Two bosons on a ring with a barrier

Two bosons (ħ = m = 1) move in the continuum on a ring of circumference 10, with −5 ≤ x ≤ 5, in the potential v(x) = 0.5χ[−0.25, 0.25], where χ is 1 on its interval and 0 elsewhere. They have the Gaussian repulsion w(r) = 0.5 exp(−r²) along the chord r = (10/π)|sin(πΔx/10)|. E is the lowest level without flux. What does a flux Φ of half a quantum do?

Bounds, including those on one-particle levels, are rounded outwards (lower ones down, upper ones up). Tabulated gaps come from the printed numbers.

The lowest one-particle levels are:
Φ | orbital | free wavenumber | energy to first order in v | certified at least
0 | 1 | 0 | 0 + 0.0250 | 0.0178
0 | 2, 3 | ±(1/5)π | 0.1974 + 0.0250 ± 0.0246 | 0.1977, 0.2443
0 | 4, 5 | ±(2/5)π | 0.7896 + 0.0250 ± 0.0234 | 0.7911, 0.8385
½ | 1, 2 | ±(1/10)π | 0.0493 + 0.0250 ± 0.0249 | 0.0494, 0.0899
Dropping w gives E ≥ 2 × 0.0178 = 0.0356.

A preliminary trial state gives E ≤ 0.11. Bazley's inequality w ≥ P[P(w + c)⁻¹P]⁻¹P − c holds for any projection P and shift c > 0. If P keeps the orbital products with energy under the cutoff 0.11 + c, all others stay at or above 0.11, and a finite matrix gives the bound. For the orbitals (1,1) alone, ⟨w⟩ ≈ 0.097 would become 1/5.200 − 0.15 ≈ 0.042 at c = 0.15. The cutoff 0.26 keeps (1,1) and (1,2), where 1/(w + 0.15) ≈ [[5.200, 0], [0, 4.080]]. From unrounded entries and orbital energies, H becomes [[0.07797, 0], [0, 0.31071]], which gives 0.077. The final trial state's main configurations in the first eight orbitals have these uncertified weights.
orbitals | energy | in that matrix's lowest state | in the final trial state
(1,1) | 2 × 0.0178 = 0.0356 | 1.0000 | 0.9409
(2,2) | 2 × 0.1977 = 0.3954 | left out | 0.0330
(3,3) | 2 × 0.2443 = 0.4886 | left out | 0.0164
(1,3) | 0.0178 + 0.2443 = 0.2621 | left out | 0.0083
(4,4) | 2 × 0.7911 = 1.5822 | left out | 0.0006
(5,5) | 2 × 0.8385 = 1.6770 | left out | 0.0005
all others | – | under 0.0005 | 0.0003

Rayleigh–Ritz gives upper bounds, and gaps are relative to w's effect, 0.0651.
c | cutoff | states | lower | upper | gap | time
0.15 | 0.26 | 2 | 0.077 | 0.133 | 86% | 40 ms
0.7 | 0.81 | 7 | 0.0979 | 0.1030 | 7.8% | 40 ms
3 | 3.11 | 25 | 0.10062 | 0.10095 | 0.51% | 40 ms
10 | 10.11 | 86 | 0.1006935 | 0.1006966 | 0.0048% | 60 ms
At the fixed cutoff 3.11, c = 0.15 gives 0.097254, c = 1.5 gives 0.100345, c = 3 gives 0.100628 and c = 3.3 gives only the omitted states' 3.11 − 3.3 = −0.19. Altogether 0.1006935 ≤ E ≤ 0.1006966. Even without w, the enclosures of the orbital energies would leave a gap of 2.4×10⁻⁶.

The same method encloses the other state.
state | bound without w | main orbitals and weight | lower | upper | minus E
lowest level at Φ = ½ | 0.0988 | (1,1), 75% | 0.1785878 | 0.1785893 | [0.0778912, 0.0778958]
The flux raises the ground state by between 0.0778912 and 0.0778958.

Other repulsions give:
w | ground state at Φ = 0 | at Φ = ½ | shift
0.05 exp(−r²) | [0.04494, 0.04495] | [0.11147, 0.11148] | [0.06652, 0.06654]
0.125 exp(−r²) | [0.05746, 0.05748] | [0.12802, 0.12803] | [0.07054, 0.07057]
0.25 exp(−r²) | [0.07502, 0.07503] | [0.14994, 0.14995] | [0.07491, 0.07493]
0.75 exp(−r²) | [0.11808, 0.11809] | [0.19602, 0.19603] | [0.07793, 0.07795]